Zero-point isotope shift between ⁷Li¹⁰B⁻ and ⁷Li¹¹B⁻

The ⁴Σ⁻ state of ⁷Li¹⁰B⁻, not rotating and with electron spin ignored, is modelled in cm⁻¹ on the whole line by

H = −8.00919 d²/dx² + V, V = 8020y² + 300y³ − 100y⁴ − 200y⁵, y = 1 − e⁻ˣ < 1.

Here x = 1.4(r − 2.103) for a bond length r in Å, and the reduced mass 4.12538 u gives the kinetic coefficient K = 8.00919. V was fitted to B3LYP/def2-TZVPPD energies from 1.75 to 2.83 Å (rms error 6 cm⁻¹ about its unrounded minimum) and made to keep a single well outside that range; the rounded numbers define H.

For ⁷Li¹¹B⁻ (reduced mass 4.28516 u) V is the same and K = 7.71055. With E(K) the lowest eigenvalue, bound Δ = E(8.00919) − E(7.71055), and the rms spread of r in ⁷Li¹⁰B⁻. All claims are about this model, not about experiment.

Bounds, including derived ones and any figure marked "at least", are rounded outwards (lower ones down, upper ones up). Percentages of Δ come from the printed bounds, and ⟨V⟩ is the printed upper bound less the kinetic energy.

Sturm's theorem gives V ≥ 7829.6(y + 0.00084)² − 0.23, a Morse curve, so at each K used below

E(K) ≥ 1.00084√(7829.6K) − K/4 − 0.23.

This is 248.39 for ⁷Li¹⁰B⁻ and 243.75 for ⁷Li¹¹B⁻. The state exp(−px − be⁻ˣ) has kinetic energy Kp/2. For ⁷Li¹⁰B⁻, p = 31.13 and b = 31.6 give 124.66304 and ⟨V⟩ ≈ 126.77739, so E ≤ 251.44043, with energy variance 1.891. For ⁷Li¹¹B⁻, p = 31.73 and b = 32.2 give 122.32788 and ⟨V⟩ ≈ 124.41719, so E ≤ 246.74507, with energy variance 1.798. From V ≥ 7800y², the next levels are at least 731.8 and 718.3. Temple's inequality subtracts 1.891/480.36 and 1.798/471.55, leaving the lower bounds 251.43648 and 246.74125.

Subtracting gives 1.6 ≤ Δ ≤ 7.7 with the Morse bound. But H is linear in K, so E(K) is concave, and the slope Δ/0.29864 lies between those of chords reaching a distance h further out on either side, to fictitious masses. Errors in E are then multiplied by 0.29864/h, while curvature costs more as h grows. With h = 4, the Morse formula gives E(12.00919) ≥ 303.66 and E(3.71055) ≥ 169.43, so

(303.66 − 251.44043)/4 ≤ Δ/0.29864 ≤ (246.74507 − 169.43)/4, or 3.8 ≤ Δ ≤ 5.8.

The table repeats this with three grades of bound on E, each also calculated at the fictitious masses. The last multiplies the trial state by a sextic in y (4 ms per mass), which gives [251.4391477, 251.4391479] and [246.7438079, 246.7438080] for the two real ones.

Δ from | Morse | Temple | Temple, 7 functions
subtraction | [1.6, 7.7] | [4.6914, 4.6992] | [4.6953397, 4.6953400]
h = 4 | [3.8, 5.8] | [4.1, 5.7] | [4.1, 5.7]
h = 1 | [3.5, 5.8] | [4.51, 4.91] | [4.51, 4.91]
h = 0.3 | [1.5, 7.8] | [4.60, 4.80] | [4.60, 4.79]
h = 0.08 | [−7, 16] | [4.62, 4.77] | [4.63, 4.76]
h = 0.02 | [−41, 50] | [4.58, 4.81] | [4.647, 4.745]

With the Morse bound, chords at h = 4 narrow the width from 130% of Δ to 43%. With Temple's, subtraction (0.17% of Δ) beats the best chords (3.2%, at h = 0.08). With 7 functions, subtraction (6.4×10⁻⁶% of Δ) beats the best chords (2.1%, at h = 0.02). The table's best ends give 4.6953397 ≤ Δ ≤ 4.6953400 cm⁻¹. The harmonic rule √8020·(√8.00919 − √7.71055) = 4.7699857 is too high by at least 0.074; less the Morse term 0.29864/4 it is 4.6953257, too low by at least 1.3×10⁻⁵.

The slope dE/dK is ⟨−d²/dx²⟩. Chords to K = 8.00919 ± 0.008, with 11 functions, put it between 15.5681 and 15.5761, so Heisenberg's inequality gives Var x ≥ 1/(4·15.5761). In the other direction, the sum rule Σₙ(Eₙ − E₀)|x₀ₙ|² = 8.00919 gives Var x ≤ 8.00919/(E₁ − E₀). From V ≥ 7880(y + 0.004)² − 6, E₂ ≥ 1205, and Lehmann's method with 10 functions proves E₁ − E₀ ≥ 491.389. Dividing by the scale 1.4 Å⁻¹, the rms spread of r in ⁷Li¹⁰B⁻ lies in [9.049, 9.120] pm. A grid solution has 9.084 pm, with 1.5% of the sum rule beyond n = 1 (both uncertified). The harmonic value 8.9786 pm is too low by at least 0.070 pm.

Gaps and ratios use the printed bounds unless stated. Intermediate decimals and uncertified values are each rounded from full precision.